Density-matrix bounds for acrylamide (C₃H₅NO) as it twists about C2–C3, (4e, 4o)

The model geometry is planar Cs, with these bond lengths in Å: C1–C2 1.32; C2–C3 1.49; C3–N 1.36; C3–O 1.21; C1–H1 1.08; C1–H2 1.08; C2–H3 1.08; N–H4 1.01; N–H5 1.00. Angles: C3–C2–C1 121°, N–C3–C2 114°, O–C3–C2 124°, H3–C2–C1 122°, H1–C1–C2 120°, H2–C1–C2 123°, H4–N–C3 119°, H5–N–C3 123°. Dihedrals: N–C3–C2–C1 180°, C3–C2–C1–H1 0°, H4–N–C3–C2 180°. From there the two halves turn rigidly about C2–C3, until the dihedral C1–C2–C3–N is θ = 0°, 30°, 60°, 90°, 120°, 150° and 180°. At each point H is the Coulomb Hamiltonian of 4 electrons in the 4 natural orbitals of a singlet CASSCF/6-31G solution, with 17 inner orbitals kept full. This finite model is defined by its integrals in double precision, and its lower bounds say nothing about the continuum.

Orbitals at 180° (main atomic weights):
1: π(C3–O); O 2p 59%, C3 2p 26%
2: π(C1–C2); C2 2p 45%, C1 2p 44%
3: π*(C1–C2); C1 2p 48%, C2 2p 33%
4: π*(C–C, C–N, C–O); C3 2p 48%, O 2p 21%

E(θ) is H's lowest singlet eigenvalue, in millihartree (mEh) from −245.714 hartree. The correlation energy will mean its depth below the restricted Hartree–Fock solution of H that is reached from Φ, the closed-shell determinant of these orbitals with most weight in that state. How do the lower bounds hold up along this path, and do MP2 or coupled cluster fall below them?

Energy bounds are rounded outwards (lower ones down, upper ones up), and MP2, CCSD and CCSD(T) energies towards E. The bounds' gaps, and the percentages that follow, come from the printed numbers, and are rounded up where marked ≤.

⟨H⟩ is linear in the one- and two-electron density matrices (the moments), so its minimum under conditions that every state obeys is a lower bound, here certified in interval arithmetic. The minimizing moments are called the optimum. With annihilators a, occupations n = a†a and their total N, ⟨B†B⟩ ≥ 0 for any linear combination B of monomials aa (D), a†a† (Q) or a†a (G). For aaa (T1) or a†aa (T2), the three-electron terms cancel in ⟨B†B + BB†⟩ ≥ 0. The moments are spin-invariant, and obey the sum rules ⟨X(N − 4)⟩ = ⟨XS_z⟩ = 0 for X = 1 or a†a.

Full CI gives the trial state Ψ, which is numerically exact, so the gaps below are the lower bounds' own slack.
θ | natural occupations | weight of Φ | correlation energy | E ≤
0° | 1.94 1.90 0.10 0.05 | 0.92 | 61.7 | −51.886
30° | 1.94 1.91 0.10 0.06 | 0.92 | 61.4 | −55.321
60° | 1.94 1.91 0.09 0.06 | 0.92 | 61.7 | −54.984
90° | 1.94 1.91 0.09 0.06 | 0.92 | 62.4 | −53.209
120° | 1.94 1.91 0.09 0.06 | 0.92 | 61.9 | −55.300
150° | 1.94 1.91 0.10 0.06 | 0.92 | 60.7 | −59.213
180° | 1.94 1.91 0.10 0.05 | 0.93 | 60.2 | −60.841

Lower bounds, with each gap as a share of the correlation energy:
θ | DQ | DQG | DQG+T1 | DQG+T1+T2
0° | −64.20 (20%) | −52.349 (0.75%) | −51.892 (0.0097%) | −51.887 (≤ 0.0017%)
30° | −67.20 (19%) | −55.653 (0.54%) | −55.327 (0.0098%) | −55.322 (≤ 0.0017%)
60° | −66.70 (19%) | −55.082 (0.16%) | −54.990 (0.0097%) | −54.985 (≤ 0.0017%)
90° | −66.51 (21%) | −53.240 (0.050%) | −53.225 (0.026%) | −53.210 (≤ 0.0017%)
120° | −71.86 (27%) | −55.459 (0.26%) | −55.313 (0.021%) | −55.301 (≤ 0.0017%)
150° | −79.04 (33%) | −59.718 (0.83%) | −59.234 (0.035%) | −59.214 (≤ 0.0017%)
180° | −82.0 (35%) | −61.526 (1.1%) | −60.865 (0.040%) | −60.842 (≤ 0.0017%)
mean seconds | 0.01 | 0.02 | 0.02 | 0.06

Next is the DQG optimum, uncertified. An eigenvalue is the least value of a condition's mean square over B with coefficients of norm 1 (– if above −10⁻⁵).
θ | DQG gap | largest difference from Ψ's occupations | T1 eigenvalue | T2 eigenvalue | gap closed by T1
0° | 0.463 | 0.0010 | −0.0021 | −0.0037 | 99%
30° | 0.332 | 0.0009 | −0.0016 | −0.0028 | 98%
60° | 0.098 | 0.0003 | −0.00059 | −0.0011 | 94%
90° | 0.031 | 0.0001 | −0.00010 | −0.00022 | 48%
120° | 0.159 | 0.0005 | −0.00097 | −0.0017 | 92%
150° | 0.505 | 0.0013 | −0.0025 | −0.0044 | 96%
180° | 0.685 | 0.0016 | −0.0031 | −0.0054 | 96%

At 0°, Ψ has the leading weights |2200⟩ 0.923, |2020⟩ 0.033, |1111⟩ 0.013 (digits are occupations of that point's natural orbitals, in order). The DQG optimum violates T1, for example on orbitals 1 [π(C3–O)], 2 [π(C1–C2)] and 4 [π*(C–C, C–N, C–O)]. Take B₁ = a₄↑a₂↑a₁↓ and B₂ = a₄↓a₂↑a₁↑ (braces are anticommutators).
rounded mean of | Ψ | DQG
{B₁†, B₁} = n₁↓n₂↑n₄↑ + (1−n₁↓)(1−n₂↑)(1−n₄↑) = 1 − n₁↓ − n₂↑ − n₄↑ + n₁↓n₂↑ + n₁↓n₄↑ + n₂↑n₄↑ | 0.0063 | 0.0039
{B₂†, B₂} = n₁↑n₂↑n₄↓ + (1−n₁↑)(1−n₂↑)(1−n₄↓) | 0.0003 | 0.0001
{B₁†, B₂} = [n₂↑ + (1−n₂↑)]a†₁↓a†₄↑a₄↓a₁↑ = a†₁↓a†₄↑a₄↓a₁↑ | 0.0011 | 0.0020
In the last column the cross term's size exceeds the Cauchy–Schwarz limit √(0.0039×0.0001) = 0.0006. For B = B₁ − 2B₂, ⟨B†B + BB†⟩ = 0.0039 + 4×0.0001 − 4×0.0020 = −0.0037, against 0.0031 in Ψ. Alone, this 2×2 block gives E ≥ −52.237, closing 24% of the gap.

At 180°, where the DQG gap is largest in mEh, Ψ has the leading weights |2200⟩ 0.925, |2020⟩ 0.035, |0202⟩ 0.012. The DQG optimum violates T1, for example on orbitals 1 [π(C3–O)], 2 [π(C1–C2)] and 4 [π*(C–C, C–N, C–O)]. Take B₁ = a₄↑a₂↑a₁↓ and B₂ = a₄↓a₂↑a₁↑.
rounded mean of | Ψ | DQG
{B₁†, B₁} = n₁↓n₂↑n₄↑ + (1−n₁↓)(1−n₂↑)(1−n₄↑) = 1 − n₁↓ − n₂↑ − n₄↑ + n₁↓n₂↑ + n₁↓n₄↑ + n₂↑n₄↑ | 0.0043 | 0.0020
{B₂†, B₂} = n₁↑n₂↑n₄↓ + (1−n₁↑)(1−n₂↑)(1−n₄↓) | 0.0004 | 0.0001
{B₁†, B₂} = [n₂↑ + (1−n₂↑)]a†₁↓a†₄↑a₄↓a₁↑ = a†₁↓a†₄↑a₄↓a₁↑ | 0.0010 | 0.0019
In the last column the cross term's size exceeds the Cauchy–Schwarz limit √(0.0020×0.0001) = 0.0004. For B = B₁ − B₂, ⟨B†B + BB†⟩ = 0.0020 + 0.0001 − 2×0.0019 = −0.0017, against 0.0027 in Ψ. Alone, this 2×2 block gives E ≥ −61.412, closing 17% of the gap.

MP2, CCSD (iterated from the CISD amplitudes) and CCSD(T) are floating-point values for the same H, on the restricted Hartree–Fock solution that Φ relaxes to. A value below a lower bound is marked with the first rung that shows it. Unmarked values lie above E.
θ | HOMO–LUMO gap (hartree) | MP2 | CCSD | CCSD(T)
0° | 0.56 | −24.7 | −51.715 | −51.831
30° | 0.58 | −28.3 | −55.177 | −55.274
60° | 0.60 | −27.9 | −54.924 | −54.966
90° | 0.62 | −25.8 | −53.205 | −53.212 < DQG+T1+T2
120° | 0.60 | −28.1 | −55.229 | −55.282
150° | 0.58 | −32.7 | −59.045 | −59.163
180° | 0.57 | −34.6 | −60.64 | −60.779
CCSD(T) is below this H's exact energy at 90°, by at least −53.210 − (−53.212) = 0.002 mEh (0.0032% of the correlation energy).

One point's lower bound and another's upper bound enclose E(0°) − E(180°), which the trial energies put at 8.955.
conditions | at least | at most | width over that
DQG | −52.349 − (−60.841) = 8.492 | −51.886 − (−61.526) = 9.64 | 13%
DQG+T1 | −51.892 − (−60.841) = 8.949 | −51.886 − (−60.865) = 8.979 | 0.34%
DQG+T1+T2 | −51.887 − (−60.841) = 8.954 | −51.886 − (−60.842) = 8.956 | 0.022%
DQG proves that 180° is the lowest of these points in this orbital space, whereas DQ cannot rule out 0°, 30°, 60°, 90°, 120° or 150°.